A particle in a wavy disc with the harmonics 2 and 5

A hard wall follows (ρ cos t, ρ sin t), with ρ = 1 + 0.2 cos 2t + 0.05 cos 5t. Bound the lowest eigenvalue λ of the continuum −∇² inside.

Bounds, including those on the sums u and v, are rounded outwards (lower ones down, upper ones up). Percentages come from the printed bounds.

The area is 1.02125π, so Faber–Krahn gives λ ≥ 5.662. In polar coordinates, these two sums solve −∇²ψ = k²ψ exactly, for k = 2.4 and 2.58:

u = J₀(2.4r) − 0.01 J₁(2.4r) cos θ + 0.57 J₂(2.4r) cos 2θ − 0.09 J₃(2.4r) cos 3θ − 0.36 J₄(2.4r) cos 4θ + 2.9 J₅(2.4r) cos 5θ
v = J₀(2.58r) + 0.04 J₁(2.58r) cos θ + 0.62 J₂(2.58r) cos 2θ − 0.15 J₃(2.58r) cos 3θ − 0.29 J₄(2.58r) cos 4θ + 1.8 J₅(2.58r) cos 5θ

Along the part of the wall that symmetry doesn't repeat, with each term rounded to three decimals and left out if that gives zero:

t | r | u on the wall | v on the wall
0° | 1.250 | −0.260 − 0.003 + 0.277 − 0.028 − 0.048 + 0.125 = 0.063 | −0.327 + 0.010 + 0.299 − 0.052 − 0.047 + 0.104 = −0.013
15° | 1.186 | −0.204 − 0.004 + 0.237 − 0.018 − 0.020 + 0.026 = 0.017 | −0.280 + 0.012 + 0.261 − 0.034 − 0.020 + 0.022 = −0.039
30° | 1.057 | −0.066 − 0.004 + 0.129 + 0.014 − 0.052 = 0.021 | −0.154 + 0.015 + 0.146 + 0.014 − 0.045 = −0.024
45° | 0.965 | 0.047 − 0.004 + 0.012 + 0.020 − 0.028 = 0.047 | −0.043 + 0.014 + 0.023 + 0.021 − 0.024 = −0.009
60° | 0.925 | 0.099 − 0.003 − 0.114 + 0.015 + 0.009 + 0.017 = 0.023 | 0.010 + 0.010 − 0.133 + 0.029 + 0.009 + 0.014 = −0.061
75° | 0.875 | 0.166 − 0.001 − 0.185 + 0.009 − 0.007 + 0.025 = 0.007 | 0.079 + 0.006 − 0.218 + 0.018 − 0.008 + 0.021 = −0.102
90° | 0.800 | 0.270 − 0.191 − 0.011 = 0.068 | 0.187 − 0.227 − 0.011 = −0.051
105° | 0.778 | 0.300 + 0.002 − 0.159 − 0.007 − 0.005 − 0.014 = 0.117 | 0.219 − 0.006 − 0.190 − 0.014 − 0.005 − 0.012 = −0.008
120° | 0.875 | 0.167 + 0.003 − 0.107 − 0.013 + 0.007 − 0.013 = 0.044 | 0.079 − 0.011 − 0.126 − 0.026 + 0.008 − 0.011 = −0.087
135° | 1.035 | −0.041 + 0.004 − 0.014 + 0.026 + 0.039 = 0.014 | −0.130 − 0.013 − 0.026 + 0.027 + 0.033 = −0.109
150° | 1.143 | −0.162 + 0.004 + 0.135 + 0.018 + 0.074 = 0.069 | −0.243 − 0.012 + 0.150 + 0.018 + 0.062 = −0.025
165° | 1.160 | −0.179 + 0.004 + 0.235 + 0.017 − 0.019 − 0.024 = 0.034 | −0.258 − 0.013 + 0.261 + 0.033 − 0.019 − 0.020 = −0.016
180° | 1.150 | −0.168 + 0.004 + 0.271 + 0.024 − 0.037 − 0.087 = 0.007 | −0.249 − 0.014 + 0.301 + 0.045 − 0.037 − 0.074 = −0.028

A fine grid with a bound on the second derivative proves u ≥ 0.0047 and v ≤ −0.0059 on the whole wall. As v(0) = 1, a nodal domain of v lies inside, so λ ≤ 2.58² = 6.6564. If u were negative somewhere inside, that nodal domain would have the level 2.4², and so by Faber–Krahn an area of at least 1.004π. For r ≤ 0.15, |Jₘ(x)| ≤ (x/2)ᵐ/m! gives u ≥ J₀(0.36) − 0.012 > 0. The remaining area 0.99875π is too small. So u is positive, and by Barta λ ≥ 2.4² = 5.76. Linear programs for the coefficients, which must leave a margin for the gaps in the grid, give:

highest order | lower | upper | gap/upper | time
0 | 3.70 | 9.67 | 62% | 0.2 s
1 | 3.97 | 9.04 | 56% | 0.3 s
2 | 5.48 | 6.88 | 20% | 0.3 s
4 | 5.52 | 6.82 | 19% | 0.4 s
7 | 5.98 | 6.41 | 6.7% | 0.7 s
11 | 6.10 | 6.28 | 2.9% | 1.2 s
17 | 6.148 | 6.227 | 1.3% | 1.8 s

The best lower bound, 6.148, beats Faber–Krahn by 8.6%.